Bounds on B₃¹³⁺ (isosceles triangle with apex angle 90°, R = 0.6 bohr) carried over from other molecules

Two electrons move in the continuum around fixed nuclei: B(1) and B(3) are each a distance R from B(2), at an angle of 90°, where R = 0.6. In atomic units Ĥ = h₁ + h₂ + 1/r₁₂, with h = −∇²/2 − 5/r_B(1) − 5/r_B(2) − 5/r_B(3). Energies omit the nuclear repulsion, 2·25/0.6 + 25/0.8485 ≈ 112.80. The point group is C2v, with B(1) at (0, 0.42, −0.14), B(2) at (0, 0, 0.28) and B(3) at (0, −0.42, −0.14). How well do certified results for other charges and sizes bound the energy E of its lowest singlet and triplet, with no new integral?

Bounds are rounded outwards (lower ones down, upper ones up), with L/κ and its weighted sum rounded down and the cost of missing charge up. Percentages come from the printed numbers.

Let another molecule have the certified lower bound L, and fit on some of these centres when enlarged κ times. Scaling gives κT − ΣZ/r + 1/r₁₂ ≥ L/κ with its charges Z, where T is the kinetic energy. Averaging over equivalent placings shares those charges out. From a library of solved molecules of comparable charge and size, a linear program picks some, with weights w that use no more repulsion than Ĥ has (Σw ≤ 1), and leave a share t = 1 − Σwκ ≥ 0 of T. If charges totalling z are missing once w is rounded down, they and tT are bounded like a hydrogenic atom, which costs z²/t for singlets and 5z²/(8t) for triplets. Then E is at least Σ wL/κ less that cost. Each row names a molecule, its charges and the centres that it is put on, and κ is the first two centres' distance here over that in the molecule (rounded up if irrational).

singlets of diatomics | L | κ | Z at B(1) | Z at B(2) | L/κ | w
Ne₂¹⁸⁺ (10, 10) on B(1), B(2) | −141.214 | 0.6/0.5 = 1.2 | 5 | 10 | −117.679 | 0.076
C₂¹⁰⁺ (6, 6) on B(1), B(2) | −50.861 | 0.6/0.8 = 0.75 | 3 | 6 | −67.815 | 0.147
N₂¹²⁺ (7, 7) on B(1), B(3) | −65.942 | 0.848528/0.8 ≈ 1.06067 | 7 | 0 | −62.171 | 0.357
O₂¹⁴⁺ (8, 8) on B(1), B(2) | −91.269 | 0.6/0.6 = 1 | 4 | 8 | −91.269 | 0.419
weighted sum |  | 0.99910919 | 4.996 | 4.994 | −79.3492 | 0.999

With z = 2·0.004 + 0.006 and t = 0.00089081, E ≥ −79.3492 − 0.2201 = −79.5693.

singlets of up to three centres | L | κ | Z at B(1) | Z at B(2) | L/κ | w
Li₃⁷⁺ (3, 3, 3) on B(1), B(2), B(3) | −24.161 | 0.6/0.8 = 0.75 | 3 | 3 | −32.215 | 1/9
Be₃¹⁰⁺ (4, 4, 4) on B(1), B(2), B(3) | −36.390 | 0.6/0.8 = 0.75 | 4 | 4 | −48.520 | 1/3
C₃¹⁶⁺ (6, 6, 6) on B(1), B(2), B(3) | −86.689 | 0.6/0.5 = 1.2 | 6 | 6 | −72.241 | 5/9
weighted sum |  | 1 | 5 | 5 | −59.8867 | 1

No charge is missing, so E ≥ −59.8867. From above, the library's best singlet trial function for this shape, that of C₃¹⁶⁺ (6, 6, 6) on B(1), B(2), B(3), with κ = 1.2, has T ≤ 31.669, 1/r₁₂ ≤ 2.865 and Σ1/r ≥ 5.710 at B(1)/B(3) and 8.783 at B(2), so E ≤ 31.669/1.2² + (2.865 − 10·5.710 − 5·8.783)/1.2 ≤ −59.799.

triplets of diatomics | L | κ | Z at B(1) | Z at B(2) | L/κ | w
Ne₂¹⁸⁺ (10, 10) on B(1), B(2) | −146.584 | 0.6/0.4 = 1.5 | 5 | 10 | −97.723 | 0.214
B₂⁸⁺ (5, 5) on B(1), B(3) | −32.235 | 0.848528/1.25 ≈ 0.67883 | 5 | 0 | −47.487 | 0.25
N₂¹²⁺ (7, 7) on B(1), B(3) | −62.065 | 0.848528/1 ≈ 0.84853 | 7 | 0 | −73.145 | 0.178
O₂¹⁴⁺ (8, 8) on B(1), B(2) | −88.981 | 0.6/0.6 = 1 | 4 | 8 | −88.981 | 0.356
weighted sum |  | 0.99774584 | 4.99 | 4.988 | −77.4816 | 0.998

With z = 2·0.01 + 0.012 and t = 0.00225416, E ≥ −77.4816 − 0.2840 = −77.7656.

triplets of up to three centres | L | κ | Z at B(1) | Z at B(2) | L/κ | w
Li₃⁷⁺ (3, 3, 3) on B(1), B(2), B(3) | −21.798 | 0.6/0.8 = 0.75 | 3 | 3 | −29.064 | 1/9
Be₃¹⁰⁺ (4, 4, 4) on B(1), B(2), B(3) | −34.012 | 0.6/0.8 = 0.75 | 4 | 4 | −45.350 | 1/3
C₃¹⁶⁺ (6, 6, 6) on B(1), B(2), B(3) | −79.939 | 0.6/0.5 = 1.2 | 6 | 6 | −66.616 | 5/9
weighted sum |  | 1 | 5 | 5 | −55.3549 | 1

No charge is missing, so E ≥ −55.3549. From above, the library's best triplet trial function for this shape, that of C₃¹⁶⁺ (6, 6, 6) on B(1), B(2), B(3), with κ = 1.2, has T ≤ 39.654, 1/r₁₂ ≤ 1.792 and Σ1/r ≥ 6.821 at B(1)/B(3) and 6.588 at B(2), so E ≤ 39.654/1.2² + (1.792 − 10·6.821 − 5·6.588)/1.2 ≤ −55.260.

Solving this system directly shows the losses. In brackets is each bound's distance from the direct upper bound, relative to the ionization energy (the ion's ground energy, from a separate trial function, less this level's upper bound: −31.138 + 59.805 = 28.667 for ¹A₁, −31.138 + 55.264 = 24.126 for ³B₂):

spin | direct enclosure | direct, without electron repulsion | carried lower bounds | carried upper bound
singlet | [−59.805798, −59.805648] | −62.310 (8.7%) | −79.5693 (69%), −59.8867 (0.28%) | −59.799 (0.023%)
triplet | [−55.264300, −55.264194] | −56.817 (6.4%) | −77.7656 (93%), −55.3549 (0.38%) | −55.260 (0.017%)

The carried bounds alone put the triplet at least 4.4441 above the singlet.